Building the Kantorovich potential of three electrons on 8 sites of a square lattice

A finite lattice model has three electrons, at most one per site. The sites are A (2,0), B (0,1), C (1,1), D (2,1), E (3,1), F (1,2), G (3,2), H (2,3):

      A
  B C D E
    F   G
      H

The gate-screened pair energy 120(1/r − 1/√(r² + 4)) is rounded to w = 66, 36, 18, 14, 8, 7, 6 at squared distances r² = 1, 2, 4, 5, 8, 9, 10. The mean occupations are ρ = A 0.8, B 0.4, C 0.4, D 0.4, E 0.5, F 0.2, G 0.2, H 0.1. A plan is a mixture of configurations (lists of occupied sites) with these means, and V is the least mean repulsion of any plan. No quantum state with these occupations has less.

The pair energies are
   B  C  D  E  F  G  H
A 14 36 66 36 14 14  7
B    66 18  7 36  6  8
C       66 18 66 14 14
D          66 36 36 18
E             14 66 14
F                18 36
G                   36

Given any potential u on the sites, call a configuration's repulsion minus its sum of u its net energy. If c is the lowest of the 56 net energies, averaging gives V ≥ c + Σ u_i ρ_i. Start from the Hartree potential Σ_{j≠i} w_ij ρ_j, rounded: u = A 71, B 58, C 108, D 136, E 83, F 81, G 74, H 43. The lowest is BDG, with c = 60 − 58 − 136 − 74 = −208, so V ≥ −208 + 254.4 = 46.4.

If every lowest configuration has at most k electrons in a set S, but ρ(S) > k, raising u on S by δ gains δ(ρ(S) − k), until a fuller configuration ties. Each step scans many sets for an S with a large gain. It lists the configurations that are lowest, then one that ties with them soonest and its present net energy.
1. S = AE has ρ = 1.3 but gets none from BDG. ACE has 2 there, at 90 − 71 − 108 − 83 = −172, so δ = 36/2 = 18. Now u = (89, 58, 108, 136, 101, 81, 74, 43), c = −208, V ≥ 69.8.
2. S = ABH has ρ = 1.3 but gets 1 from ACE, BDG. BDH has 2 there, at 44 − 58 − 136 − 43 = −193, so δ = 15. Now u = (104, 73, 108, 136, 101, 81, 74, 58), c = −223, V ≥ 74.3.
3. S = AD has ρ = 1.2 but gets 1 from ACE, BDG, BDH. ABD has 2 there, at 98 − 104 − 73 − 136 = −215, so δ = 8. Now u = (112, 73, 108, 144, 101, 81, 74, 58), c = −231, V ≥ 75.9.
4. S = AFGH has ρ = 1.3 but gets 1 from ABD, ACE, BDG, BDH. ACG has 2 there, at 64 − 112 − 108 − 74 = −230, so δ = 1. Now u = (113, 73, 108, 144, 101, 82, 75, 59), c = −232, V ≥ 76.2.

The lowest configurations can now be mixed into ρ, and such a plan attains the bound:
probability | configuration | repulsion | sum of u
0.3 | ACE | 36 + 36 + 18 = 90 | 322
0.2 | ABD | 14 + 66 + 18 = 98 | 330
0.2 | AEF | 36 + 14 + 14 = 64 | 296
0.1 | ACG | 36 + 14 + 14 = 64 | 296
0.1 | BDG | 18 + 6 + 36 = 60 | 292
0.1 | BDH | 18 + 8 + 18 = 44 | 276
Hence V = 0.3·90 + 0.2·98 + 0.2·64 + 0.1·64 + 0.1·60 + 0.1·44 = 76.2, which is 50.54 below the mean field, Σ_{i<j} w_ij ρ_i ρ_j = 126.74. Relative to that 50.54, the gap was 59% initially, 13% after step 1, 3.8% after step 2 and 0.59% after step 3.